The 5fπ level of NeH¹⁰⁺ at R = 2 bohr

An electron in ℝ³ has H = −½Δ − 10/r_A − 1/r_B in atomic units, with A and B fixed 2 apart. In ξ = (r_A+r_B)/2 and η = (r_B−r_A)/2, 5fπ has axial angular momentum m = 1, one node in ξ and 2 nodes in η. We enclose the 5fπ eigenvalue E.

Bounds are rounded outwards (lower ones down, upper ones up). Gaps and percentages come from the printed numbers, unless stated otherwise.

At R = 0 the level is the 5f state of charge 11, at −121/50. 3pπ, 4dπ and 5fπ never cross, so at large R they end at −50/9 (n = 3 on A), −25/8 (n = 4 on A) and −2 (n = 5 on A), 5fπ with parabolic numbers n₁ = 1, n₂ = 2.

With E = −(1/2)p², 2r_Ar_B(H−E) splits into
X = −∂(ξ²−1)∂ + 1/(ξ²−1) + p²(ξ²−1) − 22ξ on ξ > 1 and Y = −∂(1−η²)∂ + 1/(1−η²) + p²(1−η²) − 18η on |η| < 1.
Let α be X's second eigenvalue, and β Y's third. Both grow with p, and they cancel at the p of 5fπ. So any p and λ with α ≥ λ ≥ −β prove E ≥ −(1/2)p², and the reverse inequalities prove the reverse.

For a lower bound take p = 2.2 and λ = −16.3, and put ν = 22/2p = 5 and x = 4.4(ξ−1). Expand in Laguerre functions, f = √x e^(−x/2) Σ cₖLₖ⁽¹⁾(x), whose squared norms go as the binomials C(k+1,1). X is the diagonal 8.8(k+1) − ν(ν−1) − 22, plus D†D with D = x d/dx + x/2 − 4, minus 2.2/(x+8.8). D†D is a sum of squares that link neighbouring k. The last term is −1/4 plus more squares, since f²x/(x+8.8) is the minimum of (f−d)² + xd²/8.8 over a second series d with coefficients dₖ. Dropping the squares that reach k ≥ 4 can only lower X + 16.3. It leaves a diagonal tail ≥ 18.0 and this form, exact in the proof and rounded here:
−17.15c₀² − 16.7c₁² + 1.35c₂² + 37c₃² + (3.5c₀ + 2c₁)² + 2(2.5c₁ + 3c₂)² + 3(1.5c₂ + 4c₃)² + 0.25(c₀ − d₀)² + 0.5(c₁ − d₁)² + 0.75(c₂ − d₂)² + (c₃ − d₃)² + 0.05682(d₀ − d₁)² + 0.1705(d₁ − d₂)² + 0.3409(d₂ − d₃)².
Gaussian elimination, here and below on the exact form, gives the pivots 0.307 (d₀), −4.85 (c₀), 0.717 (d₁), 9.95 (c₁), 1.22 (d₂), 3.99 (c₂), 1.24 (d₃), 4.64 (c₃). Each negative one counts an eigenvalue under λ, and with one negative pivot, α ≥ −16.3.

On series Σ (2l+1)uₗPₗ⁽¹⁾(η) of associated Legendre functions, Y − 16.3 has the form Σ C(l+1,2)[(2l+1)(l²+l−34.3)uₗ² + 18(l+2)(uₗ−uₗ₊₁)² + 4.84(l+2)(l+3)(uₗ−uₗ₊₂)²/(2l+3)]. Dropping the squares that reach l ≥ 9 leaves a tail ≥ 55.7 and this symmetric 8×8 band matrix:
l | diagonal | to l+1 | to l+2 | pivot
1 | −31.28 | −54 | −11.62 | −31.3
2 | −113.0 | −216 | −41.49 | −19.8
3 | −72.18 | −540 | −96.8 | 1871
4 | 559.3 | −1080 | −184.8 | 637
5 | 2670 | −1890 | −312.7 | 812
6 | 7689 | −3024 | −487.9 | 1645
7 | 16987 | −4536 | – | 7747
8 | 28096 | – | – | 23780
With 2 negative pivots, β ≥ 16.3 and E ≥ −(1/2)(2.2)² ≥ −2.420.

For an upper bound keep every square, but set the coefficients with k ≥ 4 or l ≥ 9 to zero, which can only raise α and β. At p = 2.19, λ = −16.4 and ν = 1100/219, X + 16.4 gives
−17.30c₀² − 17.07c₁² + 0.6720c₂² + 35.94c₃² + (3.523c₀ + 2c₁)² + 2(2.523c₁ + 3c₂)² + 3(1.523c₂ + 4c₃)² + 4(0.5228c₃)² + 0.25(c₀ − d₀)² + 0.5(c₁ − d₁)² + 0.75(c₂ − d₂)² + (c₃ − d₃)² + 0.05708(d₀ − d₁)² + 0.1712(d₁ − d₂)² + 0.3425(d₂ − d₃)² + 0.5708d₃²,
with pivots 0.307 (d₀), −4.84 (c₀), 0.718 (d₁), 9.97 (c₁), 1.22 (d₂), 3.15 (c₂), 1.81 (d₃), −20.1 (c₃), so α < −16.4. Y − 16.4 gives Σ C(l+1,2)[(2l+1)(l²+l−34.4)uₗ² + 18(l+2)(uₗ−uₗ₊₁)² + 4.7961(l+2)(l+3)(uₗ−uₗ₊₂)²/(2l+3)]:
l | diagonal | to l+1 | to l+2 | pivot
1 | −31.69 | −54 | −11.51 | −31.7
2 | −114.9 | −216 | −41.11 | −22.9
3 | −77.37 | −540 | −95.92 | 1613
4 | 548.2 | −1080 | −183.1 | 600
5 | 2650 | −1890 | −309.9 | 661
6 | 7655 | −3024 | −483.4 | 128
7 | 17653 | −4536 | – | −111206
8 | 35510 | – | – | 37230
With 3 negative pivots, β < 16.4 and E < −2.398.

Keeping N Laguerre and L Legendre terms, and tuning p, gives these bounds on E. The spreads are the distances between the two bounds on α, and on β, at the true p.
N | L | α spread | β spread | lower | upper | gap/(−E) | time
0 | 0 | – | – | −8.40 | none | – | 7 ms
3 | 4 | 0.6 | 6 | −3.03 | −2.15 | 36% | 9 ms
3 | 6 | 0.6 | 0.8 | −2.52 | −2.37 | 6.2% | 7 ms
4 | 8 | 0.004 | 0.005 | −2.41174 | −2.41081 | 0.039% | 10 ms
5 | 10 | 1×10⁻⁵ | 7×10⁻⁶ | −2.4110455 | −2.4110434 | 8.7×10⁻⁵% | 8 ms
6 | 12 | 2×10⁻⁷ | 3×10⁻⁹ | −2.411044109 | −2.411044082 | 1.1×10⁻⁶% | 10 ms
The first row, with no squares, solves 8p + 11/p − 121/p² = 28.25. With long cuts but one whole group of squares omitted, the bound is −5.55 without 18(1−η) (130% too low), −3.11 without D†D (29% too low), −2.86 without p²(1−η²) (19% too low) and −2.4185 without the differences of the dₖ (0.31% too low).

Uncertified, the eigenfunctions of X and Y for 5fπ have ⟨ξ⟩ = 2.049, ⟨ξ²⟩ = 5.112, ⟨η⟩ = −0.028 and ⟨η²⟩ = 0.318. So ⟨1/r_A⟩ = (2.049 − 0.028)/(5.112 − 0.318) = 0.422, ⟨1/r_B⟩ = (2.049 + 0.028)/(5.112 − 0.318) = 0.433. Their unrounded values give ⟨−½Δ⟩ = 2.24 and, by the virial theorem, dE/dR = 0.087.

Stretching NeH¹⁰⁺ in 5fπ, cuts that reach a gap of 0.01% before rounding give:
R | p | N | L | E
1 | 1.1 | 5 | 7 | [−2.4519, −2.4517]
2 | 2.2 | 5 | 9 | [−2.4111, −2.4110]
3 | 3.2 | 5 | 10 | [−2.3230, −2.3228]
5 | 5.3 | 4 | 12 | [−2.2087, −2.2084]
8 | 8.3 | 4 | 15 | [−2.1317, −2.1315]
15 | 15 | 4 | 20 | [−2.0694, −2.0692]
At R = 1 the level is below both its limits, so neither −121/50 nor −2 bounds it from below.